Magnetization steps of spins 1 on a polyhedron of 8 triangles and 6 quadrilaterals

All 12 sites have spin s = 1. H = Σ J Sᵢ·Sⱼ over 24 bonds:
J = 1 on the path 1–2–…–12, 1–4, 1–5, 1–11, 2–9, 2–10, 3–6, 3–8, 4–6, 5–7, 7–11, 8–12, 9–12, 10–12
Bound the lowest energy E(S) of each total spin. With M the total Sᶻ, which M are provably the ground state's in H − hM?

Bounds on E(S) are rounded outwards (lower ones down, upper ones up), and the largest ε is rounded up. Gaps, steps and percentages come from the printed numbers.

The polarized state has E(12) = 24×1 = 24. A magnon Σ uᵢS⁻ᵢ lowers this by ε if εuᵢ = Σⱼ J sⱼ(uᵢ − uⱼ). Here Σⱼ J sⱼ is 4 on every site, which leads to ε(ε − 4)³(ε − 6)²(ε² − 8ε + 8)(ε² − 8ε + 14)² = 0. The largest ε is the top root of ε² − 8ε + 8, just under 6.8285. With each spin split into 2s spins 1/2, magnons are bosons whose hard cores and SᶻSᶻ repulsion (J > 0) only raise the energy, so E(12 − k) ≥ 24 − 6.8285k, and ε is the saturation field.

For S = 10, split H − 7M into solvable pieces, whose minima add up to a lower bound. S(A) sums the spins on the sites A, and a ⊗ b → c gives the sizes of two spins and of their sum. M′ is a piece's own M:
  S₁·S₂ − 2M′ is least at 1 ⊗ 1 → 1: −1 − 2×1 = −3; likewise S₁·S₁₁, S₂·S₃, S₃·S₈, S₇·S₈ and S₇·S₁₁
  0.5 S(1,4,5)² − 3M′ is least at spin 2: 0.5×6 − 3×2 = −3; likewise S(2,9,10)², S(3,4,6)², S(5,6,7)², S(8,9,12)² and S(10,11,12)²
The pieces' fields total 3 + 2×2 = 7 on 1, 2, 3, 7, 8, 11; 2×3 = 6 on 4, 5, 6, 9, 10, 12. The field missing on single spins costs at most 6×1×1 = 6. Subtract the squares' s(s+1) terms, 18. The sum is −6×3 − 6×3 − 6 − 18 = −60, so at M = S, E(S) ≥ −60 + 7S.

A moment bound minimizes ⟨H⟩ requiring only ⟨O†O⟩ ≥ 0 for spin polynomials O of a given degree (at degree 3, scalars and vectors on connected sites), and that S² acts as S(S+1) in the moments used. From degree 2 it also uses two facts about a sector's lowest state: ⟨[H, Sᵢ·Sⱼ×Sₖ]⟩ = 0, and ⟨[O, [H, O]]⟩ ≥ 0 for O = Σ c Sᵢ·Sⱼ. At S = 10 the sizes are 10 (<0.1 s), 232 (0.3 s) and 1674 (6 s) moments. Certified bounds on E(S), with the pieces retuned for each S:
S | multiplets | magnons ≥ | pieces ≥ | degree 1 ≥ | degree 2 ≥ | degree 3 ≥ | trial ≤
11 | 11 | 17.171 | 17.000 | 5.365 | 16.937 | 17.171 | 17.172
10 | 66 | 10.343 | 10.000 | −0.213 | 10.551 | 10.847 | 10.876
9 | 274 | 3.514 | 3.000 | −5.213 | 4.831 | 5.174 | 5.260
8 | 869 | −3.314 | −3.000 | −9.713 | −0.233 | 0.136 | 0.283
7 | 2211 | −10.143 | −8.000 | −13.713 | −4.666 | −4.296 | −4.023
6 | 4642 | −16.971 | −12.000 | −17.213 | −8.500 | −8.146 | −7.700
5 | 8162 | −23.800 | −16.000 | −20.213 | −11.764 | −11.424 | −10.875
4 | 12,078 | −30.628 | −20.000 | −22.713 | −14.473 | −14.138 | −13.593
3 | 14,938 | −37.457 | −22.500 | −24.713 | −16.629 | −16.288 | −15.820
2 | 15,026 | −44.285 | −24.500 | −26.213 | −18.233 | −17.869 | −17.428
1 | 11,298 | −51.114 | −26.500 | −27.213 | −19.278 | −18.874 | −18.409
0 | 4213 | −57.942 | −27.000 | −27.713 | −19.775 | −19.290 | −18.857

Relative to the spectrum's width, about 24 + 18.857 = 42.857, the worst gaps to the trial energies are 91% for magnons (at S = 0), 19% for pieces (at S = 0), 28% for degree 1 (at S = 11), 2.1% for degree 2 (at S = 0) and 1.3% for degree 3 (at S = 5).

M = S is lowest wherever its trial energy − hS is below the lower bound − hS′ of every other spin S′. That proves these steps below saturation:
  M = 7 between h = −4.023 + 8.146 = 4.123 and 0.136 + 4.023 = 4.159
  M = 8 between h = 0.283 + 4.296 = 4.579 and 5.174 − 0.283 = 4.891
  M = 9 between h = 5.26 − 0.136 = 5.124 and 10.847 − 5.26 = 5.587
  M = 10 between h = 10.876 − 5.174 = 5.702 and 17.171 − 10.876 = 6.295
  M = 11 between h = 17.172 − 10.847 = 6.325 and 24 − 17.172 = 6.828
The widest of these, at 5/6 of the full M, spans 8.7% of the saturation field. The table leaves M = 0, 1, 2, 3, 4, 5 and 6 undecided.